A Robin wall in a quadratic potential

(a) A particle on x > 0, with ψ′(0) = −ψ(0), has H = −d²/dx² + V with V = 2x² (ħ²/2m = 1). Enclose its lowest energy E₀.
(b) A particle on x > 0, with ψ′(0) = −2ψ(0), has H = −d²/dx² + V with V = 2x² (ħ²/2m = 1). Enclose its lowest energy E₀.

Bounds are rounded outwards (lower ones down, upper ones up). Gaps and percentages come from the rounded numbers as printed.

(a) The energy is ∫(ψ′² + Vψ²) − ψ(0)². Completing the square with any W gives ∫((ψ′ + Wψ)² + Uψ²), with U = V + W′ − W², plus a boundary term. The boundary term is (W(0) − 1)ψ(0)², so W(0) = 1 gives E₀ ≥ inf U.

For W = 1, U = 2x² − 1, and
  U + 1 = 2x² ≥ 0
so E₀ ≥ −1.

With W = 1 + ax, inf U is largest near a = 0.636. For W = 1 + 2x/3, U = 2x² + 2/3 − (4x²/9 + 4x/3 + 1), and
  U + 13/21 = 14x²/9 − 4x/3 + 2/7 = (14/9)(x − 3/7)² ≥ 0
so E₀ ≥ −13/21 > −0.620.

Upper bound. In this form of the energy a trial state needs no condition at 0. Take ψ = (1 + 7x/4)φ with φ = e^(−5x/2), so that ψ′/φ = −35x/8 − 3/4. Averaging over the normalized φ², ⟨xⁿ⁺¹⟩/⟨xⁿ⟩ = (n + 1)/5, so ⟨x⟩ = 1/5, ⟨x²⟩ = 2/25, ⟨x³⟩ = 6/125 and ⟨x⁴⟩ = 24/625. Then
  norm = ⟨49x²/16 + 7x/2 + 1⟩ = 49/200 + 7/10 + 1 = 389/200
  kinetic = ⟨1225x²/64 + 105x/16 + 9/16⟩ = 49/32 + 21/16 + 9/16 = 109/32
  potential = ⟨49x⁴/8 + 7x³ + 2x²⟩ = 147/625 + 42/125 + 4/25 = 457/625
Also ψ(0)²/∫φ² = 5, so E₀ ≤ (109/32 + 457/625 − 5)/(389/200) < −0.443.

So −0.620 ≤ E₀ ≤ −0.443, a gap of 33% of the height above the sum of min V and the bare contact level (0.534). Numerically (uncertified) E₀ ≈ −0.4660. On the same scale the lower bounds −1.000 and −0.620 miss it by 100% and 29%, and the upper by 4.3%.

(b) The energy is ∫(ψ′² + Vψ²) − 2ψ(0)². The boundary term is (W(0) − 2)ψ(0)², so W(0) = 2 gives E₀ ≥ inf U.

For W = 2, U = 2x² − 4, and
  U + 4 = 2x² ≥ 0
so E₀ ≥ −4.

With W = 2 + ax, inf U is largest near a = 0.236. For W = 2 + x/4, U = 2x² + 1/4 − (x²/16 + x + 4), and
  U + 97/25 = 31x²/16 − x + 13/100 = (31/16)(x − 8/31)² + 3/3100 ≥ 0
so E₀ ≥ −97/25 = −3.88.

Upper bound. Take ψ = (1 + 2x/3)φ with φ = e^(−8x/3), so that ψ′/φ = −16x/9 − 2. Averaging over the normalized φ², ⟨xⁿ⁺¹⟩/⟨xⁿ⟩ = 3(n + 1)/16, so ⟨x⟩ = 3/16, ⟨x²⟩ = 9/128, ⟨x³⟩ = 81/2048 and ⟨x⁴⟩ = 243/8192. Then
  norm = ⟨4x²/9 + 4x/3 + 1⟩ = 1/32 + 1/4 + 1 = 41/32
  kinetic = ⟨256x²/81 + 64x/9 + 4⟩ = 2/9 + 4/3 + 4 = 50/9
  potential = ⟨8x⁴/9 + 8x³/3 + 2x²⟩ = 27/1024 + 27/256 + 9/64 = 279/1024
Also ψ(0)²/∫φ² = 16/3, so E₀ ≤ (50/9 + 279/1024 − 32/3)/(41/32) < −3.776.

So −3.880 ≤ E₀ ≤ −3.776, a gap of 48% of the height above the sum of min V and the bare contact level (0.218). Numerically (uncertified) E₀ ≈ −3.7818. On the same scale the lower bounds −4.000 and −3.880 miss it by 100% and 45%, and the upper by 2.7%.